Four pairs in 8 random-matrix levels, with a separable coupling

A grain has 8 twofold levels at ε₁, …, ε₈ = 0, 0.4, 1.6, 3.1, 3.6, 4.6, 6.1, 7. With b_i† creating a pair in level i and n_i = b_i†b_i = 0 or 1, H = Σ 2ε_i n_i − Σ G_ij b_i†b_j, where G_ij = 3.2·ij/64. Bound the lowest energy E of 8 electrons that are all paired (70 states).

After allowing for any numerical error, bounds are rounded outwards (lower ones down, upper ones up). Gaps come from the printed numbers.

The best single filling of four levels gives E ≤ 10.2 − 1.5 = 8.7. Second-order perturbation theory lowers that by 1²/0.55 + 1.2²/2 + 1.6²/5.4 + 1.4²/4.35 + … (16 terms) ≈ 4.415, to 4.285, which the bounds below show to be over E. ⟨H⟩ is linear in the positive matrix P_ij = ⟨b_i†b_j⟩ of trace 4, and a single pair's energies are ≥ −1.62, 0.12, 1.43, 3.93, …, so E ≥ 4·(−1.62) = −6.48. Yang's cap of 4·5/8 = 5/2 on P's eigenvalues gives E ≥ (5/2)·(−1.62) + (3/2)·0.12 ≥ −3.87.

Projected BCS gives E ≤ 1.166 and diagonalization gives E ≤ 1.164, a gain of 7.536 on the single filling, and gaps are shares of that. Minimizing ⟨H⟩ under more and more conditions that every state obeys (⪰ 0 marks a Gram matrix) gives lower bounds:
(1) P ⪰ 0, ⟨n_i⟩ ≤ 1 and Σ⟨n_i⟩ = 4 (36 moments, 20 ms): E ≥ −6.464, gap 101%. This optimum has |P(2,3)| = 0.72, above √((1 − ⟨n₂⟩)(1 − ⟨n₃⟩)) = √((1 − 0.96)(1 − 0.54)), which (2) forbids.
(2) Holes, ⟨b_i b_j†⟩ ⪰ 0 (36 moments, 30 ms): E ≥ −6.001, gap 95%.
(3) Positive density matrices for all 28 sets of two levels (64 moments, 0.1 s): E ≥ −6.001, no gain to these digits.
(4) ⟨n_i n_j⟩ ⪰ 0 and Σ_j ⟨n_i n_j⟩ = 4⟨n_i⟩ (64 moments, 0.1 s): E ≥ 1.069, gap 1.3%. This optimum violates (5), with the eigenvalue −0.11 at k = 3.
(5) The 16 matrices ⟨m b_i†b_j + (1 − m) b_j b_i†⟩ ⪰ 0, with m = n_k or 1 − n_k and i, j ≠ k (64 moments, 0.1 s): E ≥ 1.098, gap 0.88%.
(6) Both halves of (5) separately, with Σ_(k≠i,j) ⟨n_k b_i†b_j⟩ = 3 P_ij for i ≠ j (232 moments, 0.2 s): E ≥ 1.100, gap 0.85%.
At (5), dropping (2) gives 1.089, (3) gives −4.519 and (4) gives −1.533.

Some of the moments at some of these optima (uncertified), beside the trial states':
optimum | (1) | (2) | (4) | (6) | projected BCS | diagonalization
⟨n₁⟩ | 0.53 | 0.50 | 0.97 | 0.97 | 0.97 | 0.97
⟨n₂⟩ | 0.96 | 0.50 | 0.87 | 0.87 | 0.88 | 0.88
⟨n₃⟩ | 0.54 | 0.50 | 0.61 | 0.63 | 0.64 | 0.64
⟨n₄⟩ | 0.37 | 0.50 | 0.35 | 0.35 | 0.36 | 0.36
⟨n₅⟩ | 0.45 | 0.50 | 0.37 | 0.36 | 0.36 | 0.36
⟨n₆⟩ | 0.43 | 0.50 | 0.33 | 0.33 | 0.31 | 0.31
⟨n₇⟩ | 0.36 | 0.50 | 0.26 | 0.25 | 0.24 | 0.24
⟨n₈⟩ | 0.37 | 0.50 | 0.25 | 0.25 | 0.23 | 0.23
P(4,1) | 0.44 | 0.50 | 0.12 | 0.12 | 0.10 | 0.10
P(4,3) | 0.44 | 0.50 | 0.45 | 0.35 | 0.28 | 0.29
P(4,5) | 0.40 | 0.50 | 0.26 | 0.28 | 0.28 | 0.28
P(4,6) | 0.40 | 0.50 | 0.20 | 0.24 | 0.27 | 0.26
P(4,8) | 0.37 | 0.50 | 0.19 | 0.20 | 0.24 | 0.24
P's top eigenvalue | 4.00 | 4.00 | 1.94 | 1.93 | 1.91 | 1.91

So E is 1.100 to 1.164, with the lower bound from step (6), whose own certificate isn't printed. Other sectors are bounded by separate runs of step (6) and of the trial states. With levels 4 and 5 blocked by single electrons (energy 3.1 + 3.6) and three pairs in the rest, the total is 8.315 to 8.329. Breaking that pair changes the energy by 7.151 to 7.229, against 0.5 without interaction. With levels 3 and 5 blocked by single electrons (energy 1.6 + 3.6) and three pairs in the rest, the total is 7.654 to 7.659. Breaking that pair changes the energy by 6.490 to 6.559, against 2 without interaction.